An organic radical with 11 nuclei, in a field

An electron spin 1/2 has H = 90 Sᶻ + Σ A S·I (model values, MHz) with 2 × ²H (I = 1, A = 60), 3 × ¹H (I = 1/2, A = 8), 2 × ²H (I = 1, A = 6), 2 × ¹³C (I = 1/2, A = 4) and 2 × ¹H (I = 1/2, A = −24). Bound the lowest energy E at M = Sᶻ + Σ Iᶻ = −5, 0 and 6.

Bounds are rounded outwards (lower ones down, upper ones up), and the pieces' minima and the coefficients in Hψ/ψ are rounded down. Gains and percentages come from the printed bounds.

A star of bonds has no sign problem, so by Perron–Frobenius each group's total spin K is maximal in the lowest state, K = (2, 3/2, 2, 1, 1). Give each a piece A S·K + βSᶻ − μm, with m = Sᶻ + Kᶻ. These sum to H − μM if Σβ = 90 + 4μ, and then E ≥ μM + the sum of their minima. Their lower Breit–Rabi levels are −A/4 − μm − ½√(A²(K+½)² + 2Aβm + β²), or AK/2 ± β/2 − μm in the stretched states m = ±(K+½). With μ = 0, β = (68, 10, 7, 5, 0) gives E ≥ −114.202 − 13.358 − 11.500 − 5.500 − 12.000 = −156.56 at every M.

Barta's bound is E ≥ min Hψ/ψ for any ψ > 0, with the off-diagonal elements made negative. View a group as 2K qubits with n up, and take ψ = Π zⁿ. To the diagonal energy, flip-flops add −Σ|A|z(2K − n)/2 with the electron up, and −Σ|A|n/(2z) with it down.

M = −5. The basis state Sᶻ = −1/2, Kᶻ = (1, −3/2, −2, −1, −1) gives E ≤ −(90 + 60×1 − 8×3/2 − 6×2 − 4×1 + 24×1)/2 = −73. With μ = −12 the minima are:
  A = 60, β = 63, at m = −1/2: −15 − 6 − ½√(150² − 3780 + 63²) ≥ −96.315
  A = 8, β = 6, at m = −2 (stretched): 6 − 3 − 24 ≥ −21.000
  A = 6, β = 4, at m = −5/2 (stretched): 6 − 2 − 30 ≥ −26.000
  A = 4, β = −7, at m = −3/2 (stretched): 2 + 3.5 − 18 ≥ −12.500
  A = −24, β = −24, at m = −3/2 (stretched): −12 + 12 − 18 ≥ −18.000
So E ≥ −96.315 − 21.000 − 26.000 − 12.500 − 18.000 + 60 = −113.815. With z = (1, 0.071, 0.053, 0.035, 1), Hψ/ψ is at least:
  electron up, Σn = 2: −162.628 + 60n₁ + 4.284n₂ + 3.159n₃ + 2.07n₄, least at (0, 0, 0, 0, 2): −162.628
  electron down, Σn = 3: 17 − 60n₁ − 60.339n₂ − 59.604n₃ − 59.143n₄, least at (0, 3, 0, 0, 0): −164.017
So E ≥ −164.017 by Barta. Diagonalizing 48 states certifies [−111.599, −111.598], with ⟨Kᶻ⟩ ≈ (0.59, −1.46, −1.97, −0.99, −0.90).

M = 0. The basis state Sᶻ = −1/2, Kᶻ = (2, 3/2, −1, −1, −1) gives E ≤ −(90 + 60×2 + 8×3/2 − 6×1 − 4×1 + 24×1)/2 = −118. With μ = −3.1 the minima are:
  A = 60, β = 40.6, at m = 3/2: −15 + 4.65 − ½√(150² + 7308 + 40.6²) ≥ −99.030
  A = 8, β = 17, at m = 0: −2 − ½√(16² + 17²) ≥ −13.673
  A = 6, β = 20, at m = −3/2: −1.5 − 4.65 − ½√(15² − 360 + 20²) ≥ −14.290
  A = 4, β = 8, at m = −1/2: −1 − 1.55 − ½√(6² − 32 + 8²) ≥ −6.674
  A = −24, β = −8, at m = −3/2 (stretched): −12 + 4 − 4.65 ≥ −12.650
So E ≥ −99.030 − 13.673 − 14.290 − 6.674 − 12.650 = −146.317. With z = (1.4, 1.4, 1.4, 1, 1), Hψ/ψ is at least:
  electron up, Σn = 7: −246.6 + 72n₁ + 9.6n₂ + 7.2n₃ + 4n₄, least at (0, 0, 3, 2, 2): −217
  electron down, Σn = 8: 17 − 51.429n₁ − 6.858n₂ − 5.143n₃ − 4n₄, least at (4, 3, 1, 0, 0): −214.433
So E ≥ −217 by Barta. Diagonalizing 264 states certifies [−136.11, −136.10], with ⟨Kᶻ⟩ ≈ (1.81, 0.98, −0.53, −0.91, −0.94).

M = 6. The basis state Sᶻ = −1/2, Kᶻ = (2, 3/2, 2, 1, 0) gives E ≤ −(90 + 60×2 + 8×3/2 + 6×2 + 4×1)/2 = −119. With μ = 9 the minima are:
  A = 60, β = 65, at m = 3/2: −15 − 13.5 − ½√(150² + 11700 + 65²) ≥ −126.512
  A = 8, β = 10, at m = 1: −2 − 9 − ½√(16² + 160 + 10²) ≥ −22.358
  A = 6, β = 6, at m = 3/2: −1.5 − 13.5 − ½√(15² + 108 + 6²) ≥ −24.605
  A = 4, β = 5, at m = 1/2: −1 − 4.5 − ½√(6² + 20 + 5²) ≥ −10.000
  A = −24, β = 40, at m = −1/2: 6 + 4.5 − ½√(36² + 960 + 40²) ≥ −20.549
So E ≥ −126.512 − 22.358 − 24.605 − 10.000 − 20.549 + 54 = −150.024. With z = (3.4, 32, 43, 65, 12), Hψ/ψ is at least:
  electron up, Σn = 13: −1873 + 132n₁ + 132n₂ + 132n₃ + 132n₄ + 132n₅, least at (4, 3, 4, 2, 0): −157
  electron down, Σn = 14: 17 − 38.824n₁ − 4.125n₂ − 3.07n₃ − 2.031n₄ + 11n₅, least at (4, 3, 4, 2, 1): −156.013
So E ≥ −157 by Barta. Diagonalizing 20 states certifies [−137.1339, −137.1338], with ⟨Kᶻ⟩ ≈ (1.90, 1.50, 2.00, 1.00, 0.03).

Each bound's distance from the upper end of E's enclosure, relative to that end's gain below the basis state. The last two bounds optimize a log ψ that is quadratic in the n's:
M | gain | pieces | Barta | quadratic, lower | quadratic, upper
−5 | 38.598 | 5.7% | 136% | −111.664 (0.17%) | −111.597 (<0.01%)
0 | 18.1 | 56% | 447% | −139.53 (19%) | −135.98 (0.66%)
6 | 18.1338 | 71% | 110% | −137.1339 (<0.01%) | −137.1338 (<0.01%)